A donor in a prolate valley

The masses along x, y and z are 1, 1 and 10. In effective atomic units H = ½p_x² + ½p_y² + 0.05p_z² − 1/r. Enclose E, the third level with L_z = m = 2 and odd parity under z → −z, in the 3D continuum.

Bounds are rounded outwards (lower ones down, upper ones up). Gaps and percentages come from the printed numbers.

Lowering every inverse mass to 0.1 leaves a Coulomb level with n = 6, so E ≥ −1/(2·0.1·6²) ≥ −0.13889.

To prove E ≥ ε, show that H − ε has at most two negative eigenvalues. For a share t of the kinetic energy, write H − ε = [t(p² + λ²)/2 − 1/r] + W. The bracket is diagonal in the Sturmians, which are Coulomb functions with the common exponent λ and ⟨1/r⟩ = 1. Its entries are tλn − 1, with n = radial nodes + ℓ + 1, so only the first few are negative. W is a sum of squares ‖Xψ‖². Projecting each Xψ on a few Sturmians can only lower it, and leaves a finite matrix (Bazley–Fox).

Take t = 0.1, λ = 1.15 and ε = −0.06613, so that W = 0.45(p_x² + p_y²) + 0.000005. Drop the last term, which is positive. Let c₁ to c₉ be ψ's coefficients on (nℓ) = 4f, 5f, 6f, 6h, 7f, 7h, 8f, 8h, 8k. The bracket is nonnegative on all others, and on these it gives
  −0.54c₁² − 0.425c₂² − 0.31c₃² − 0.31c₄² − 0.195c₅² − 0.195c₆² − 0.08c₇² − 0.08c₈² − 0.08c₉².
Projected on n ≤ 7, the term in p_x² + p_y² adds
  1.376(c₁ + 0.3453c₂ − (3/128)c₃ + (21√5/128)c₄ − 0.04992c₅ + 0.1236c₆ − 0.02365c₇ + 0.04500c₈)²
  + 1.516(c₂ + (22√2/75)c₃ − 0.01687c₄ − 0.1446c₅ + 0.3578c₆ − 0.06851c₇ + 0.1303c₈)²
  + 1.518(c₃ − (√5/55)c₄ + (√30/20)c₅ − (√15/220)c₆ − (√330/110)c₇ + 0.3142c₈)²
  + 1.492(c₄ + (7√3/111)c₆ − 0.07038c₈ + 0.5095c₉)²
  + 0.9488(c₅ − (√2/22)c₆ + (2√11/11)c₇ − (√13/22)c₈)²
  + 0.6408(c₆ + (√26/13)c₈ − 0.1296c₉)²
  + 0.5175(c₇)²
  + 0.5175(c₈)²
  + 0.5175(c₉)².
The sum has the diagonal 0.836, 1.26, 1.47, 1.37, 0.903, 0.683, 0.832, 0.747, 0.836. Eliminating c₉ down to c₁ gives the pivots 0.836, 0.738, 0.784, 0.545, 0.538, 0.580, 0.624, 0.252, −0.088. With only one negative pivot, E ≥ −0.06613.

Now every square is projected on n ≤ N + 1 and ℓ ≤ max ℓ + 1. The upper bound is Rayleigh–Ritz's on n ≤ N, with its own λ, and both are checked in interval arithmetic.
N | max ℓ | functions | λ | t | lower | upper | gap/binding | seconds, given λ
6 | 5 | 4 | 1.2 | 0.093 | −0.067 | −0.0210 | 1.5 | 0.04
8 | 7 | 9 | 1 | 0.091 | −0.046 | −0.0256 | 0.67 | 0.04
10 | 9 | 16 | 0.8 | 0.099 | −0.0354 | −0.0277 | 0.25 | 0.05
13 | 12 | 30 | 0.8 | 0.098 | −0.0317 | −0.02982 | 0.062 | 0.05
17 | 13 | 54 | 0.8 | 0.095 | −0.03068 | −0.03020 | 0.016 | 0.06
23 | 15 | 98 | 0.8 | 0.095 | −0.030485 | −0.030342 | 0.0047 | 0.07
31 | 18 | 168 | 0.6 | 0.099 | −0.030435 | −0.030390 | 0.0015 | 0.1
43 | 22 | 310 | 0.6 | 0.099 | −0.0304164 | −0.0304127 | 1.2e-4 | 0.2
59 | 27 | 572 | 0.8 | 0.095 | −0.030414940 | −0.030414867 | 2.4e-6 | 0.7
The binding energy obeys 0.030414867 ≤ −E ≤ 0.030414940, and relative gaps use its lower end. The earlier lower bounds fall short of the best upper one by 357% (heaviest mass) and 117% (the worked projection).

At N = 43 and ε = −0.0304164, W = 0.4505(p_x² + p_y²) + 0.0005p_z² + 0.0125964. Without the term in p_x² + p_y², the bound is −0.14; without p_z², the bound is −0.030509.

Keeping only the lowest angular momenta, at N = 43 and the same λ, with t searched afresh:
max ℓ | its weight in ψ at N = 59 (uncertified) | lower | upper
3 | 0.3920 | none found | −0.0198
5 | 0.2859 | none found | −0.0244
7 | 0.2000 | none found | −0.0275
9 | 0.0813 | none found | −0.0291
11 | 0.0277 | none found | −0.0298

The best Ritz function's moments (uncertified) are ⟨1/r⟩ ≈ 0.0608, ⟨x² + y²⟩ ≈ 305, ⟨z²⟩ ≈ 133, ⟨p_x² + p_y²⟩ ≈ 0.0426 and ⟨p_z²⟩ ≈ 0.182.

Other levels, bounded the same way:
sector | level | lower | upper | level − E ≥ | ≤
m = 0, even in z | 1 | −0.922393 | −0.922383 | −0.891979 | −0.891968
m = 0, odd in z | 1 | −0.395371 | −0.395356 | −0.364957 | −0.364941
m = 1, even in z | 1 | −0.173774 | −0.173772 | −0.143360 | −0.143357
m = 2, odd in z | 1 | −0.054200 | −0.054198 | −0.023786 | −0.023783

Varying the mass along z:
mass along z | binding at least | at most
3 | 0.020989 | 0.020990
7 | 0.027277 | 0.027278
10 | 0.030414 | 0.030415
14 | 0.033545 | 0.033549